Pairing of 14 active spin-½ fermions in an evenly spaced ladder of 4-fold levels: quasi-spin bounds

The model keeps five levels at ε = 0, 1, 2, 3, 4 (in model units), with room for Ω = 2, 2, 2, 2, 2 time-reversed pairs. All 14 spin-½ fermions are paired (seniority 0). With p_j pairs in level j, and S₊ = Σ S_j₊ creating a pair in any state,
H = 2 p₂ + 4 p₃ + 6 p₄ + 8 p₅ − G S₊S₋, G = 1.
Bound the lowest energy E in this sector.

Bounds are rounded outwards (lower ones down, upper ones up), and the terms that go into them to the safe side. Gaps come from the printed numbers, unless stated otherwise.

The levels are quasi-spins 1, 1, 1, 1, 1, with S_j₊S_j₋ = p_j(Ω_j − p_j + 1). The Fermi sea p = (2, 2, 2, 1, 0) gives E ≤ 18 − 1·(2·1 + 2·1 + 2·1 + 1·2) = 10. The total quasi-spin is ≤ 5, so its Casimir gives S₊S₋ ≤ 7·4 = 28 and E ≥ 18 − 1·28 = −10. The state φ that attains 28 fills each level to 7/10, and has energy (7/10)·40 − 28 ≤ 0.00.

Cauchy–Schwarz. Here the hole ordering S₊S₋ = S₋S₊ + 4 does better. With weights w = 0.14, 0.16, 0.19, 0.24, 0.27 of sum 1, S₋S₊ ≤ Σ S_j₋S_j₊/w_j, so H ≥ Σ f_j(p_j) − 4 with convex f_j:
f₁ = −(1/0.14)(p + 1)(2 − p), increments 0, 14.29
f₂ = 2 p − (1/0.16)(p + 1)(2 − p), increments 2.00, 14.50
f₃ = 4 p − (1/0.19)(p + 1)(2 − p), increments 4.00, 14.53
f₄ = 6 p − (1/0.24)(p + 1)(2 − p), increments 6.00, 14.33
f₅ = 8 p − (1/0.27)(p + 1)(2 − p), increments 8.00, 15.41
The 7 smallest increments end at 14.33 (next: 14.50) and give p = (2, 1, 1, 2, 1), so E ≥ 0 − 10.5 − 6.527 + 12 + 0.592 − 4 ≥ −8.44.

Pair vibrations (RPA). Close the lowest three levels, with six pairs and energy 12. Let b = S_j₋/√Ω_j above and S_j₊/√Ω_j below. Then b†b is at most the number of excitations and [b, b†] ≤ 1, so Bogoliubov's sum of squares for true bosons, if stable, still bounds H from below. Give the bosons the coupling 0.16, and bound the other 0.84 of G by the Casimir. The modes solve
2/z + 2/(z − 2) + 2/(z − 4) + 2/(6 − z) + 2/(8 − z) = 1/0.16.
At z = 5.34 the left side is at most 0.3746 + 0.5989 + 1.4926 + 3.0304 + 0.7519 < 1/0.16, so this chemical potential is stable, and the roots below that are ≤ 0.273, 2.351 and 4.675. Their shifts from the closed levels give the zero-point energy, and the extra pair counts at the chemical potential, so E ≥ 12 + 5.34 − (0.273 − 0) − (2.351 − 2) − (4.675 − 4) − 0.84·28 ≥ −7.48.

Two-level pieces. Write H as a sum of four pieces, each with one step of the spectrum and a share of G, so that E is at least the sum of their minima. With q pairs above level k, a piece is tridiagonal in q, for two quasi-spins that Perron–Frobenius makes maximal.
k | piece | quasi-spins | q | lowest ≥
1 | 2 q − 0.14 S₊S₋ | 1, 4 | 5 to 7 | 6.633
2 | 2 q − 0.26 S₊S₋ | 2, 3 | 3 to 6 | 0.355
3 | 2 q − 0.32 S₊S₋ | 3, 2 | 1 to 4 | −4.091
4 | 2 q − 0.28 S₊S₋ | 4, 1 | 0 to 2 | −5.665
Piece 1 has diagonal (6.92, 9.2, 12.04) and off-diagonal −0.14·(6, √28). Shifted by −6.633, its pivots are 0.287, 0.108, 0.35 > 0.
Piece 2 has diagonal (1.84, 3.32, 5.84, 9.4) and off-diagonal −0.26·(√48, √60, 6). Shifted by −0.355, its pivots are 1.49, 0.780, 0.285, 0.50 > 0.
Piece 4 has diagonal (−3.92, −3.6, −2.16) and off-diagonal −0.28·(√28, 6). Shifted by 5.665, its pivots are 1.75, 0.807, 0.0076 > 0.
Summing all four, E ≥ −2.77.

Barta. No off-diagonal element of H is positive, so E is at least the least local energy Hψ/ψ of any ψ > 0. With the amplitude Π x_j^p_j on each placement of the 7 pairs, Hψ/ψ = Σ 2ε_j p_j − G[7 + (Σ p_j/x_j)(Σ (Ω_j − p_j) x_j)]. For x = 1, 0.865, 0.73, 0.595, 0.46, the five lowest of the 30 fillings p and the highest are
(2, 1, 0, 2, 2): 30 − 1·(7 + 10.8653·2.325) ≥ −2.262
(2, 2, 1, 0, 2): 24 − 1·(7 + 10.0299·1.92) ≥ −2.258
(1, 0, 2, 2, 2): 36 − 1·(7 + 11.4489·2.73) ≥ −2.256
(2, 0, 1, 2, 2): 32 − 1·(7 + 11.0791·2.46) ≥ −2.255
(2, 2, 0, 1, 2): 26 − 1·(7 + 10.3407·2.055) ≥ −2.251
(0, 2, 2, 2, 1): 32 − 1·(7 + 10.5872·2.46) ≥ −1.045
So E ≥ −2.262.

The projected BCS state (S₁₊ + 0.85 S₂₊ + 0.7 S₃₊ + 0.57 S₄₊ + 0.45 S₅₊)⁷|0⟩/7! has a squared norm of about 0.899, the t⁷ coefficient of (1 + t)² (1 + 0.7225 t)² (1 + 0.49 t)² (1 + 0.3249 t)² (1 + 0.2025 t)². It has ⟨p⟩ ≈ 1.70, 1.61, 1.45, 1.25, 0.986 and, from unrounded values, Σ 2ε_j⟨p_j⟩ ≤ 24.41618 and ⟨S₊S₋⟩ ≥ 26.24395, so E ≤ 24.41618 − 1·26.24395 ≤ −1.8277. Barta's least and greatest local energies Hψ/ψ for a converged ψ > 0 (30 components, 10 ms) give −1.8307 ≤ E ≤ −1.8306, with ⟨p⟩ ≈ 1.71, 1.61, 1.46, 1.24, 0.989. That upper bound is a gain of 11.8306 on the sea, of which this projected state misses 0.025%.

The column G = 1 gives the gap from each lower bound above to −1.8306, as a share of that gain. The other two use their own gains, and retuned, unrounded bounds.
method | G = 0.25 | G = 1 | G = 4 | time
Casimir | 573% | 69% | 14% | <1 ms
Cauchy–Schwarz | 151% | 56% | 34% | 20 ms
bosons | 233% | 48% | 9.9% | 0.1 s
two-level pieces | 123% | 7.9% | 0.38% | 50 ms
Barta | 62% | 3.6% | 0.16% | 20 ms